The hyperfine ground state of a trapped electron with 68 nuclei

A spin 1/2, S₁, has H = Σ A S₁·I (model values, MHz) with 8 × ³⁹K (I = 3/2, A = 15), 12 × ³⁵Cl (I = 3/2, A = 12), 24 × ³⁵Cl (I = 3/2, A = 2) and 24 × ¹⁹F (I = 1/2, A = 1). Bound the lowest energy E₀.

Bounds are rounded outwards (lower ones down, upper ones up), term by term in the sums for δ. Errors come from the printed bounds.

E₀ is at least the sum of the minima of H's parts, and for spins a ≤ b a dot product lies between −a(b+1) and ab. Nucleus by nucleus, E₀ ≥ −8×15×(1/2)×(3/2 + 1) − 12×12×(1/2)×(3/2 + 1) − 24×2×(1/2)×(3/2 + 1) − 24×1×(1/2)×(1/2 + 1) = −408.

Call the groups' total spins S₂ to S₅. A star of bonds has no sign problem, so by Perron–Frobenius the ground state has each at its largest size, K = 8×3/2 = 12 for S₂, 12×3/2 = 18 for S₃, 24×3/2 = 36 for S₄ and 24×1/2 = 12 for S₅. Lieb–Mattis gives its total spin, S = |12 + 18 + 36 + 12 − 1/2| = 155/2. The collinear state gives E₀ ≤ −(1/2)×(15×12 + 12×18 + 2×36 + 1×12) = −240, and group by group E₀ ≥ −15×(1/2)×(12 + 1) − 12×(1/2)×(18 + 1) − 2×(1/2)×(36 + 1) − 1×(1/2)×(12 + 1) = −255.

Slice the couplings into nested layers, each with one coupling to a sum of spins S(…):
  3 S₁·S₂ ≥ −3×(1/2)×(12 + 1) = −19.5
  10 S₁·S(2,3) ≥ −10×(1/2)×(30 + 1) = −155
  S₁·S(2,3,4) ≥ −1×(1/2)×(66 + 1) = −33.5
  S₁·S(2,3,4,5) ≥ −1×(1/2)×(78 + 1) = −39.5
So E₀ ≥ −247.5.

For spin 1/2 and A > 0 the ground state has every group up and the central spin down, mixed with single flip-flops. Its energy is −ΣAK/2 − δ, where the secular equation reads δ = Σ A²K/(2ΣAK + 2δ − A). Here 2ΣAK = 960 and A²K = 15²×12 = 2700, 12²×18 = 2592, 2²×36 = 144, 1²×12 = 12. The right side falls with δ, so upper and lower bounds alternate, starting from half the largest A:
  δ ≤ 7.5 gives δ ≥ 2700/960 + 2592/963 + 144/973 + 12/974 ≥ 2.812 + 2.691 + 0.147 + 0.012 = 5.662
  δ ≥ 5.662 gives δ ≤ 2700/956.324 + 2592/959.324 + 144/969.324 + 12/970.324 ≤ 2.824 + 2.702 + 0.149 + 0.013 = 5.688
So E₀ ≥ −(960/4 + 5.688) = −245.688, and E₀ ≤ −245.662.

From above, couple spins of sizes a and b to c (a ⊗ b → c), step by step. In a coupled state Sᵢ acts as gᵢS(X) (projection theorem), with g = 1 at first. Joining X to Y adds the energy G times the product S(X)·S(Y), where G = Σ A gᵢgⱼ over the bonds between them:
  Align S(2,3) to 30: g = 2/5 for spin 12 and 3/5 for spin 18.
  Align S(4,5) to 48: g = 1/4 for spin 12 and 3/4 for spin 36.
  S₁ with S(2,3), 1/2 ⊗ 30 → 59/2: product (899.75 − 0.75 − 930)/2 = −15.5, G = 15×(2/5) + 12×(3/5) = 13.2, energy −204.6; g scales by (0.75 − 15.5)/899.75 = −1/61 and 62/61.
  S(1,2,3) with S(4,5), 59/2 ⊗ 48 → 155/2: product (6083.75 − 899.75 − 2352)/2 = 1416, G = 2×(−1/61)×(3/4) + 1×(−1/61)×(1/4) = −7/244, energy −2478/61.
So E₀ ≤ −204.6 − 2478/61 < −245.22, with S = 155/2.

Diagonalizing 5 states certifies −245.6859 ≤ E₀ ≤ −245.6858 MHz. Measured from the upper end, and relative to the 5.6858 that it gains below the collinear state, the errors are 2855% for nuclei, 164% for groups, 32% for layers, 0.039% for δ's lower bound on E₀ and 8.2% for the coupled state. At total Sᶻ = 155/2, ⟨Sᶻ⟩ ≈ −0.488 for S₁, 11.994 for S₂, 17.994 for S₃, 36.000 for S₄ and 12.000 for S₅.